Two protons and three neutrons in the 0f7/2 shell with pairing and a quadrupole force: bounds on the lowest I = 7/2, T = 1/2 level

Two protons and three neutrons occupy one j = 7/2 orbit, a finite basis of 16 states, as in the simplest model of ⁴⁵Ti on a ⁴⁰Ca core. In MeV,
H = −1.5 n₀ − 0.81 n₁ − 0.47 n₂ − 0.05 n₃ + 0.33 n₄ + 0.52 n₅ + 0.33 n₆ − 0.47 n₇,
where n_J counts the pairs of angular momentum J = 0, …, 7 (isospin 1 for even J, 0 for odd). The pair energies are those of a quadrupole–quadrupole attraction, rounded, with a further 0.5 MeV of attraction for J = 0. Bound E, the lowest of the ten levels with total spin I = 7/2 and isospin T = 1/2.

Bounds are rounded outwards (lower ones down, upper ones up), and the certificate's collected terms down. Gaps and percentages come from the printed numbers.

⟨H⟩ depends only on the mean n_J ≥ 0, so minimizing it under any conditions that every state obeys bounds E from below. There are 5·4/2 = 10 pairs, so E ≥ 10·(−1.5) = −15. Written as a sum over pairs, T² fixes Y = n₀ + n₂ + n₄ + n₆ at T(T + 1)/2 + 3·5·3/8 = 6. Likewise I² fixes X = 2 n₁ + 6 n₂ + 12 n₃ + 20 n₄ + 30 n₅ + 42 n₆ + 56 n₇ at I(I + 1) + 5·3·j(j + 1) = 63/4 + 945/4 = 252. These sum rules give −9.66, at n₀ = 16/3, n₆ = 2/3 and n₇ = 4.

The square of the rank-k multipole operator (k = 2, …, 7) can't be negative. Recoupled into pairs, it is G_k = 5 + 2 Σ R_k(J) n_J ≥ 0, with R_k(J) = −8(−1)^J{7/2 7/2 J; 7/2 7/2 k} (a 6j symbol). The isovector one (k ≥ 1) is G′_k = 15 + 2 (Σ_(J even) − 3 Σ_(J odd)) R_k(J) n_J ≥ 0. The SO(5) quasi-spin Casimir gives n₀ = [(5 − v)(17 − v)/4 + t(t + 1) − 3/4]/8 at seniority v and reduced isospin t. State counting allows (v, t) = (1, 1/2), (3, 1/2) and (5, 1/2), with n₀ = 2, 7/8 and 0, so n₀ ≤ 2.

Of these 14 inequalities the minimum violates six. Each step imposes the violated one that raises the bound most. Only the closest runners-up are named, and bounds come from the unrounded minima.
1. Imposing n₀ ≤ 2 gives E ≥ −6.68, at n₀ = 2, n₂ = 35/9, n₆ = 1/9 and n₇ = 4. In its place, G₇ (which was −5.7) would give −6.90, G′₁ (which was −14) would give −7.63 and G₃ (which was −4.7) would give −7.73.
2. G′₁ = 15 − (126 n₀ − 354 n₁ + 102 n₂ − 234 n₃ + 46 n₄ − 18 n₅ − 42 n₆ + 294 n₇)/63 is −125/9 there. Imposing G′₁ ≥ 0 gives E ≥ −5.81, at n₀ = 2, n₁ ≈ 1.01, n₂ ≈ 2.37, n₆ ≈ 1.63 and n₇ ≈ 2.99. In its place, G₇ (which was −2.6) would give −5.91.
3. G₃ = 5 − (462 n₀ + 286 n₁ + 22 n₂ − 186 n₃ − 202 n₄ + 6 n₅ + 238 n₆ − 98 n₇)/231 is −0.89 there. Imposing G₃ ≥ 0 gives E ≥ −5.48, at n₀ = 2, n₁ ≈ 1.01, n₂ ≈ 1.96, n₄ ≈ 0.669, n₆ ≈ 1.37 and n₇ ≈ 2.99.
Now all 14 hold. For a certificate, subtract the conditions with rounded multipliers, collect terms, and give all 10 pairs the lowest coefficient:
H ≥ H − 0.141 (2 − n₀) − 0.145 G′₁ − 0.367 G₃ − 0.878 (Y − 6) − 0.0226 (X − 252)
≥ 6.6712 − 1.2130 n₀ − 1.2156 n₁ − 1.2139 n₂ − 1.1553 n₃ − 1.2151 n₄ − 0.1899 n₅ − 1.2158 n₆ − 1.2147 n₇
≥ 6.6712 − 10·1.2158 ≥ −5.49. The unrounded certificate, which isn't printed, proves the stronger −5.48.
Leaving out one group at a time, the linear program falls to −5.81 without the odd-rank G_k, to −5.80 without the G′_k and to −5.53 without seniority, and can spare the even-rank G_k.

Trial states in this sector bound E from above. The one of seniority 1, with n_J ≈ 2.00, 0.33, 0.74, 0.78, 1.33, 1.22, 1.93, 1.67, gives E ≤ −2.72. One of greatest G₂, with n_J ≈ 1.12, 0.78, 2.33, 0.59, 0.97, 0.15, 1.58, 2.48, gives E ≤ −3.67. The best I = 7/2, T = 1/2 vector in 103 determinants (20 ms), with n_J ≈ 1.42, 0.72, 1.89, 0.61, 1.06, 0.26, 1.63, 2.40, gives E ≤ −3.75. The best vector's excess of 1.74 MeV over −5.49 comes from the certificate's terms (multiplier times value in the unrounded state), led by 0.367·1.83 for G₃ (39%), 0.145·4.60 for G′₁ (38%), 1.0259·0.260 for n₅ (15%), 0.141·0.575 for (2 − n₀) (5%) and 0.0605·0.612 for n₃ (2%).

For O of the form a†a†a† (T1) or a†a†a (T2), the three-body terms of O†O + OO† ≥ 0 cancel, which leaves 37 matrix conditions on the n_J, of size ≤ 8. Step 3 violates nine, above all T2 at rank 9/2 and isospin 1/2. That one implies −49 n₀ + 151 n₁ − 21 n₂ + 161 n₃ + 11 n₄ + 71 n₅ + 34 n₆ − 48 n₇ ≥ 0, where step 3 has −76, and this cut alone gives −5.11. With all 37, a minimum (uncertified) has n_J ≈ 1.76, 0.80, 1.95, 0.51, 0.65, 0.00, 1.64, 2.69.
conditions | E ≥ | gap | time
sum rules | −9.66 | 147% | <1 ms
linear program | −5.48 | 43% | 2 ms
+ T1 | −5.48 | 43% | 30 ms
+ T2 | −4.74 | 25% | 60 ms
Gaps to the upper bound are shares of the 4.02 MeV of binding below 0.27, the mean energy of all T = 1/2 states. So −4.74 ≤ E ≤ −3.75 MeV, with the lower bound from the T2 row, whose own certificate isn't printed.

Nearby spins have these numbers of levels, two lower bounds and upper bound.
I | levels | linear program | + T1, T2 | E ≤
1/2 | 3 | −5.07 | −4.52 | −1.41
3/2 | 6 | −5.35 | −4.74 | −2.37
5/2 | 8 | −5.26 | −4.64 | −3.89
7/2 | 10 | −5.48 | −4.74 | −3.75
9/2 | 10 | −4.97 | −4.28 | −2.83
11/2 | 10 | −4.77 | −4.02 | −2.78
13/2 | 9 | −4.19 | −3.51 | −1.43
15/2 | 8 | −4.26 | −3.30 | −1.68
The lowest T = 1/2 level lies at or below −3.89. Run on all 14 possible spins, listed or not, the linear program leaves I ≤ 15/2 for it, the least bound among the rest being −3.61 at I = 17/2. Adding T1 and T2 leaves I ≤ 11/2, the least bound among the rest being −3.61 at I = 17/2, where only the linear program was run.